Spin-3/2 Ising model on the triangular bilayer, with J₁, J₁′ and D

The infinite triangular bilayer consists of the integer points (x, y, z) with z = 0 or 1, with metric R² = x² + xy + y² + z². Each site has a doubled spin S = ±1 or ±3, and H = Σ J SᵢSⱼ + Σ D Sᵢ², counting each pair once, with couplings labelled by symmetry class.

class | R² | example | pairs per site
1 | 1 | (0,0,0) to (1,0,0), Δz = 0 | 3
1′ | 1 | (0,0,0) to (0,0,1), Δz = ±1 | 1/2

Bound the ground-state energy per site, E₀, for (J₁, J₁′, D) = (1, −1, 1), (2, 1, 2), (3, −2, −1) and (3, 1, −1).

With spatial averages Q = ⟨S²⟩ and C = ⟨SᵢSⱼ⟩, the energy per site is E = 3J₁C₁ + (1/2)J₁′C₁′ + DQ. An inequality that holds in every state of a small cluster can be averaged over all the cluster's symmetry images. That makes it a linear constraint on these moments in any configuration, periodic or not. Below, a, b, c, … are the values on a cluster's sites, in order, and brackets give the classes of their pairs. Each step adds a constraint that the last optimum violates, and minimizes E again. The steps were picked from a wider search, with the final certificate known.

For (1, −1, 1), E = Q + 3C₁ − (1/2)C₁′. Term by term, E ≥ −61/2 at the moments (Q, C₁, C₁′) = (1, −9, 9).
On the pair a (0,0,0), b (1,0,0) [in class 1], ⟨(a+b)²⟩ = 2Q + 2C₁, so L₁ = Q + C₁ ≥ 0. It was −8 at the last optimum; now linear programming gives E ≥ −45/2 at (9, −9, 9).
On the equilateral triangle a (0,0,0), b (1,0,0), c (0,1,0) [all pairs in class 1], ⟨(a+b+c)²⟩ = 3Q + 6C₁ ≥ 1, as the sum is odd, so L₂ = −1 + 3Q + 6C₁ ≥ 0. It was −28; now E ≥ −17/2 at (9, −13/3, 9).
On the sites of L₂, ab + ac + bc ≥ −9 in all 4³ states, so L₃ = 3 + C₁ ≥ 0. It was −4/3; now E ≥ −43/6 at (19/3, −3, 9).
On (0,0,0), (0,0,1) [in class 1′], ⟨(a−b)²⟩ = 2Q − 2C₁′, so L₄ = Q − C₁′ ≥ 0. It was −8/3; now E ≥ −35/6 at (19/3, −3, 19/3).
The certificate is E + 35/6 = (1/6)L₂ + 2L₃ + (1/2)L₄, in which no term is negative. From above, a search of periodic cells suggests S = −3 where x − y ≡ 0 mod 3; S = +3 for 2; otherwise S = +1 (6-site cell). Per cell SᵢSⱼ sums to −54 over 18 and 19 over 3 pairs, which matches the optimum, so E₀ = −35/6.
Relative to the ordering energy (a uniformly random configuration’s energy minus this one’s), 5 + 35/6 = 65/6, the gap went 228%, 154%, 25%, 12%, 0, and dropping one constraint reopens it to 15% (L₂), 25% (L₃) or 12% (L₄). For general couplings the multipliers are (J₁′ + 2D)/6 on L₂, 3J₁ − J₁′ − 2D on L₃ and −J₁′/2 on L₄. Varying D alone, the proof holds for 1/2 ≤ D ≤ 2. Below 1/2 the structure is beaten by S = −3 where y ≡ 0 mod 2; otherwise S = +3 (4-site cell), with moments (9, −3, 9).

For (2, 1, 2), E = 2Q + 6C₁ + (1/2)C₁′. With L₁ to L₄, E ≥ −59/6 at (19/3, −3, −9).
On the sites of L₄, ⟨(a+b)²⟩ = 2Q + 2C₁′, so L₅ = Q + C₁′ ≥ 0. It was −8/3; now E ≥ −17/2 at (19/3, −3, −19/3).
The certificate is E + 17/2 = (1/2)L₂ + 3L₃ + (1/2)L₅. Take S = −1 at (0,0,0); S = +1 at (0,0,1); S = −3 at (1,0,0), (0,1,1); otherwise S = +3, with periods (1,1,0), (−1,2,0) (6-site cell). Per cell SᵢSⱼ sums to −54 over 18 and −19 over 3 pairs, which matches the optimum, so E₀ = −17/2.
Relative to the ordering energy, 10 + 17/2 = 37/2, the gap went 7.2%, 0, and dropping one constraint reopens it to 27% (L₂), 22% (L₃) or 7.2% (L₅). As Q = 19/3 + (1/3)L₂ − 2L₃, any configuration within ε of E₀ has 19/3 − (2/3)ε ≤ Q ≤ 19/3 + (2/3)ε.

For (3, −2, −1), E = −Q + 9C₁ − C₁′. With L₁ to L₅, E ≥ −45 at (9, −3, 9).
The certificate is E + 45 = 9L₃ + (9 − Q) + (9 − C₁′). Take S = −3 where y ≡ 0 mod 2; otherwise S = +3 (4-site cell). Per cell SᵢSⱼ sums to −36 over 12 and 18 over 2 pairs, which matches the optimum, so E₀ = −45.
Relative to the ordering energy, −5 + 45 = 40, dropping one constraint reopens the gap to 30% (L₃). The simpler choice of S = −3 everywhere has moments (9, 9, 9), so the certificate's nonzero term is L₃ = 12, and it lies 9·12 = 108 above the lower bound.

For (3, 1, −1), E = −Q + 9C₁ + (1/2)C₁′. With L₁ to L₅, E ≥ −81/2 at (9, −3, −9).
The certificate is E + 81/2 = 9L₃ + (9 − Q) + (1/2)(9 + C₁′). Take S = −3 where y + z ≡ 0 mod 2; otherwise S = +3 (4-site cell). Per cell SᵢSⱼ sums to −36 over 12 and −18 over 2 pairs, which matches the optimum, so E₀ = −81/2.
Relative to the ordering energy, −5 + 81/2 = 71/2, dropping one constraint reopens the gap to 34% (L₃). For general couplings the multipliers are 3J₁ on L₃, −D on (9 − Q) and J₁′/2 on (9 + C₁′). Varying J₁′ alone, the proof holds for J₁′ ≥ 0. Below 0 the structure is beaten by S = −3 where y ≡ 0 mod 2; otherwise S = +3 (4-site cell), with moments (9, −3, 9).

The searches whose results were kept took 0.1 s.